Bound states of a network with seven attractive vertices and one lead

The wires are BE, DG of length 1; AB, AC, AD, DF, EH, FH of length 3. A half-infinite lead starts at A. A continuous ψ has the energy ∫ψ′² + Σαψ(vertex)², with α = −2 at B, E, F and H; α = −1 at C, D and G; α = 0 at A. Count the levels λ = −κ² below the continuum, and bound them.

Bounds on λ and κ are rounded outwards (lower ones down, upper ones up), and for the supersolution κ coth κℓ is rounded down and κ/sinh κℓ up. Percentages come from the printed bounds, and are rounded up.

For given vertex values, named after the vertices, the least energy is approached with ψ linear on the wires and nearly constant on the leads:

A² − 2B²/3 − 2C²/3 + 2D²/3 − 2E²/3 − 4F²/3 − 4H²/3 − 2AB/3 − 2AC/3 − 2AD/3 − 2BE − 2DF/3 − 2DG − 2EH/3 − 2FH/3
= −(2/3)(C + A/2)² + (7/6)(A − 2B/7 − 2D/7)² − (16/21)(B + D/8 + 21E/16)² + (31/48)(E + 6D/31 − 16H/31)² − (4/3)(F + D/4 + H/4)² − (529/372)(H − 55D/529)² + (348/529)(D − 529G/348)² − (529/348)G².

With five negative squares, there are exactly five negative levels.

Cutting every wire at its midpoint lowers all levels, and forcing ψ = 0 at a vertex's neighbours raises the lowest. Either way, each attractive vertex is left at the centre of a star, whose κ solves one equation.

vertex | cut star | pinned star
B, E | κ[tanh(κ/2) + tanh(3κ/2)] = 2, κ ≤ 1.304 | κ[coth(κ) + coth(3κ)] = 2, κ ≥ 0.787
C | κ[tanh(3κ/2)] = 1, κ ≤ 1.082 | κ[coth(3κ)] = 1, κ ≥ 0.994
D | κ[tanh(κ/2) + 2 tanh(3κ/2)] = 1, κ ≤ 0.589 | unbound: Σ1/ℓ = 5/3 ≥ 1
F, H | κ[2 tanh(3κ/2)] = 2, κ ≤ 1.082 | κ[2 coth(3κ)] = 2, κ ≥ 0.994
G | κ[tanh(κ/2)] = 1, κ ≤ 1.544 | unbound: Σ1/ℓ = 1 ≥ 1

So −2.39 ≤ λ₁ ≤ −0.988.

For given vertex values, the least energy plus κ²∫ψ² is a quadratic form. Its matrix Q has the diagonal α + κ×(leads) + Σκ coth κℓ and the off-diagonals −κ/sinh κℓ. At κ = 1.29, (κ coth κℓ, κ/sinh κℓ) is (1.501, 0.769) for ℓ = 1; (1.291, 0.054) for ℓ = 3. Rounded down and applied to (1, 20, 1, 1, 20, 1, 2, 2), Q gives

A: 5.163×1 − 0.054×(20 + 1 + 1) = 3.975
B: 0.792×20 − 0.054×1 − 0.769×20 = 0.406
C: 0.291×1 − 0.054×1 = 0.237
D: 3.083×1 − 0.054×(1 + 1) − 0.769×2 = 1.437
E: 0.792×20 − 0.769×20 − 0.054×2 = 0.352
F: 0.582×1 − 0.054×(1 + 2) = 0.42
G: 0.501×2 − 0.769×1 = 0.233
H: 0.582×2 − 0.054×(20 + 1) = 0.03

Such a positive vector with no negative row (a supersolution) makes Q positive semidefinite, so λ₁ ≥ −1.6641. In general Q has one negative pivot for each level below −κ². Take the pivots from A to H.

At κ = 1.28 they are 5.12, 0.775, 0.281, 3.06, 0.0079, 0.561, 0.299, 0.173, and at 1.279 the negative one is H's −0.22, so −1.6384 ≤ λ₁ ≤ −1.6358.
At κ = 1.047 they are 4.20, 0.390, 0.049, 2.44, −1.41, 0.098, 0.044, 0.0053, and at 1.046 the negative ones are E's −1.4 and H's −0.00034, so −1.0963 ≤ λ₂ ≤ −1.0941.
At κ = 0.999 they are 4.01, 0.314, 0.0015, 2.31, −2.02, 0.0037, −0.370, 0.0061, and at 0.998 the negative ones are E's −2.1, G's −0.82 and H's −0.014, so −0.9981 ≤ λ₃ ≤ −0.9960.
At κ = 0.997 they are 4.00, 0.311, −0.00049, 2.33, −1.92, −0.00025, 5.51, 0.0081, and at 0.996 the negative ones are C's −0.0015, E's −2.0, F's −0.0022 and H's −0.014, so −0.9941 ≤ λ₄ ≤ −0.9920.
At κ = 0.93 they are 3.74, 0.206, −0.067, 2.14, −3.45, −0.132, −0.063, 0.0035, and at 0.929 the negative ones are C's −0.068, E's −3.5, F's −0.13, G's −0.064 and H's −0.00050, so −0.8649 ≤ λ₅ ≤ −0.8630.

Against those upper bounds, κ² of the deepest cut stars overstates the binding energies by at most 46%, 56%, 71%, 19% and 36%, and the supersolution, with κ set just above the numerical ground state's, overstates the first by at most 1.8%.